# Decoupling the two spins with squares of Cholesky vectors: two Be–O π bonds of BeO at 1.14 Å

BeO, with its nuclei 1.14 Å apart along z. We keep 4 electrons in 4 localized RHF/cc-pVTZ orbitals, and freeze the other 8. Filled in the mean field: 1 = πx(Be–O), 2 = πy(Be–O). Empty: 3 = πx*(Be–O), 4 = πy*(Be–O). The exchange integrals (pq|pq) listed below are rounded up, to keep the repulsion positive.

H = Σ h_pq E_pq + ½ Σ (pq|rs) (E_pq E_rs − δ_qr E_ps), where E_pq = a†_p↑ a_q↑ + a†_p↓ a_q↓. It is defined by these rounded integrals, in units of 5 millihartree, with h_pq = h_qp and (pq|rs) = (qp|rs) = (rs|pq). Any others are zero.
h11 = −430, h22 = −430, h33 = −253, h44 = −253, h13 = 80, h24 = 80
(11|11) = 125, (11|22) = 113, (11|33) = 86, (11|44) = 80, (22|22) = 125, (22|33) = 80, (22|44) = 86, (33|33) = 77, (33|44) = 70, (44|44) = 77
(12|12) = 6, (13|13) = 22, (14|14) = 3, (23|23) = 3, (24|24) = 22, (34|34) = 4
(11|13) = −30, (11|24) = −26, (22|13) = −26, (22|24) = −30, (33|13) = −8, (33|24) = −8, (44|13) = −8, (44|24) = −8
(12|14) = −2, (12|23) = −2, (12|34) = 3, (13|24) = 17, (14|23) = 2

Proved bounds are rounded outwards, and the gaps between them come from the printed numbers. Means, estimates and other approximate numbers below are rounded one at a time, so a list of them can miss its exact total in the last digit, and one that shows as zero may just be small. The bounds and gains that are used to compare choices come from unrounded coefficients, so a proof with rounded ones can differ from them. Choices that are combined are tuned again together, so their gains do not simply add.

The aim is to bound the lowest energy E of 4 electrons from below. Every level has a state with two electrons of each spin. One spin then has 6 states, against 36 for both together. So the plan is to pay for the repulsion between opposite spins with squares, and to solve what is left for each spin exactly.

## A trial state

H is small enough to diagonalize numerically, so we use the ground state and its energy to choose a short trial state, allowing up to seven configurations and 26 determinants in all. For an upper bound, mix these configurations, where |↑0↓2⟩ means a†_1↑ a†_3↓ a†_4↑ a†_4↓ acting on the vacuum, and so on:
φ1 = |2200⟩
φ2 = |2002⟩ + |0220⟩
φ3 = |↑↑↓↓⟩ − |↑↓↓↑⟩ − |↓↑↑↓⟩ + |↓↓↑↑⟩
φ4 = |↑0↓2⟩ − |↓0↑2⟩ + |0↑2↓⟩ − |0↓2↑⟩
φ5 = |2↑0↓⟩ − |2↓0↑⟩ + |↑2↓0⟩ − |↓2↑0⟩
φ6 = |2020⟩ + |0202⟩
φ7 = |0022⟩
The determinant |2200⟩ has the energy −2·430 − 2·430 + 125 + 125 + 4·113 − 2·6 = −1030. By the Slater–Condon rules, the lower triangle of ⟨φi|H + 1030|φj⟩ is
φ1: 0
φ2: 44, 360
φ3: −64, −124, 860
φ4: 0, 136, −312, 1400
φ5: 0, 88, −136, 216, 512
φ6: 6, 20, 20, −8, 8, 332
φ7: 0, 44, −64, 224, 0, 6, 444
Take ψ = 100 φ1 − 11 φ2 + 7 φ3 + 2 φ4 + 3 φ5 − 2 φ6 + φ7. Then ⟨ψ|H + 1030|ψ⟩ = −96376 and ⟨ψ|ψ⟩ = 10499, so E ≤ −1030 − 96376/10499 ≤ −1039.17.

## The repulsion between the spins

For one spin, let δn1 be the occupation of orbital 1 less its value in φ1, let T12 = a†_1 a_2 + a†_2 a_1, and so on, and let X_pq be δn_p for p = q and T_pq for p < q. Then
H = −476 + H↑ + H↓ + C, with C = Σ (pq|rs) X_pq↑ X_rs↓.
Here H↑ has all the terms that act only on up electrons, along with the mean field of the down electrons in φ1, and likewise H↓. Eliminate δn4, since the δn add up to zero, and factorize C by Cholesky's method, each time taking the largest remaining diagonal element among the T that excite φ1. With the vectors rounded, and their weights lowered to keep the rest positive,
C = 21.8 L1↑ L1↓ + 9 L2↑ L2↓ + 2.9 L3↑ L3↓ + 1.6 L4↑ L4↓ + C′
L1 = T13 − δn1 − 0.82 δn2 + 0.77 T24
L2 = T24 − 0.13 δn1 − 0.91 δn2 + 0.02 T13
L3 = T14 − 0.67 T12 + 0.67 T23
L4 = T23 − 0.41 T12 + 0.03 T14
Exact elimination shows that the matrix of C′ is positive too, so C′ is a sum of more such terms.

## The plain squares

The square (L↑ + L↓)² shows that L↑ L↓ ≥ −½ L↑² − ½ L↓². Using this for every term cancels the repulsion within each spin too, and leaves each spin the one-electron operator
F = −302 − 32 δn1 − 32 δn2 + 26 δn3 + 26 δn4 − 12 T13 − 12 T24
Its lowest eigenvalue, rounded down and checked in exact arithmetic, gives Onsager's bound, E ≥ −476 − 2·306.77 = −1089.54, which is about 50.37 below the upper bound. In φ1, each T_ia from a filled to an empty orbital has ⟨T_ia²⟩ = 1, so these squares have the mean Σ (ia|ia) = 22 + 3 + 3 + 22 = 50.

## Squares that nearly vanish

Let A be the anti-Hermitian partner of L, with a†_i a_a − a†_a a_i in place of each such T_ia, and no other terms. Then L + A annihilates φ1. For any w > 0 and any y,
w |L↑ + y A↑ + L↓/4w|² = ½ L↑ L↓ + w |L↑ + y A↑|² + L↓²/16w,
where |B|² = B†B, and the same square with the spins exchanged pays for the other half. The plain square has w = ¼ and y = 0. With y near 1, a larger w lowers φ1 less, but lowers the state that L excites more. Suppose that L has the weight K, and that the state excited by its first T lies Δ above φ1 in F. If nothing else mattered, the best values would be w = √(Δ² + K²)/4K and y = Δ/√(Δ² + K²), and would raise the bound by K + Δ − √(Δ² + K²).

That estimate takes each vector alone, and ignores all other states and terms. The last column is what each really adds to those above it, with every w and y tuned (computed, not proved).

| vector | K | Δ | estimated w | estimated gain | computed gain |
| --- | --- | --- | --- | --- | --- |
| L1 | 21.8 | 58 | 0.7 | 17.84 | 25.11 |
| L2 | 9 | 58 | 1.6 | 8.31 | 6.70 |
| L3 | 2.9 | 58 | 5.0 | 2.83 | 5.41 |
| L4 | 1.6 | 58 | 9.1 | 1.58 | 1.36 |

Treat L1, L2, L3 and L4, and keep the plain squares for the rest. Each spin is then left with the matrix F − Σ K (w |L + y A|² + L²/16w − ½ L²). Rounding can spoil the best w and y, so for a proof we tune them three times, with different safety margins, and keep the best rounded set.
Tuning gives (w, y) = (0.39, 0.86) for L1, (w, y) = (0.48, 1.04) for L2, (w, y) = (1.75, 1.36) for L3 and (w, y) = (1.03, 1.11) for L4. With one spin's occupations written in a row, the diagonal elements of its matrix are then about
1100: −285.5, 1010: −265.4, 0110: −261.3, 1001: −267.8, 0101: −272.9, 0011: −286.1
Its lowest eigenvector has a weight of about 0.85 on the mean field, and its lowest eigenvalue is at least −287.49. So E ≥ −476 − 2·287.49 = −1050.98.

The lower bound is at most 11.81 below the upper bound. Evaluating each nonnegative part in ψ shows where that slack lies.

| part | slack |
| --- | --- |
| the squares for L1 | 3.35 |
| the squares for L2 | 1.62 |
| the squares for L3 | 1.21 |
| the squares for L4 | 0.30 |
| the plain squares for the rest of C | 1.23 |
| each spin's matrix, above its lowest eigenvalue | 4.09 |
| rounding of the total and of the rows above | 0.01 |

## Recentring

Each spin can now move away from the mean field without paying for the repulsion between the two spins' displacements. To make it pay, measure each X from a new centre x. Then
C = Σ (pq|rs) [(X↑ − x)_pq (X↓ − x)_rs + x_pq (X↑ + X↓ − x)_rs].
Treat the first term as before, with the same A, and give each spin its own linear term and half of the constant. The best centres are the means of the X in the lowest state, or mixture of states, that results.

In the present eigenvector, the largest means are about −0.08 for δn2, 0.47 for T13 and 0.50 for T24. A numerical search leads to the centres −0.03 for δn1, −0.04 for δn2, 0.03 for δn3, 0.04 for δn4, 0.04 for T13 and −0.01 for T24.
Tuning gives (w, y) = (0.53, 0.75) for L1, (w, y) = (0.58, 0.9) for L2, (w, y) = (1.42, 1.22) for L3 and (w, y) = (0.87, 0.97) for L4. With one spin's occupations written in a row, the diagonal elements of its matrix are then about
1100: −284.4, 1010: −256.0, 0110: −262.3, 1001: −267.6, 0101: −261.0, 0011: −278.4
Its lowest eigenvector has a weight of about 0.99 on the mean field, and its lowest eigenvalue is at least −284.44. So E ≥ −476 − 2·284.44 = −1044.88.

The lower bound is at most 5.71 below the upper bound. Evaluating each nonnegative part in ψ shows where that slack lies.

| part | slack |
| --- | --- |
| the squares for L1 | 1.65 |
| the squares for L2 | 1.33 |
| the squares for L3 | 0.69 |
| the squares for L4 | 0.28 |
| the plain squares for the rest of C | 1.21 |
| each spin's matrix, above its lowest eigenvalue | 0.53 |
| rounding of the total and of the rows above | 0.02 |

## Result

So −1044.88 ≤ E ≤ −1039.17 is proved for this Hamiltonian. The window is 5.71 wide (about 29 millihartree), against the 9.17 by which the upper bound lies below the mean-field determinant. Diagonalizing in floating point gives E ≈ −1039.31, which isn't part of the proof.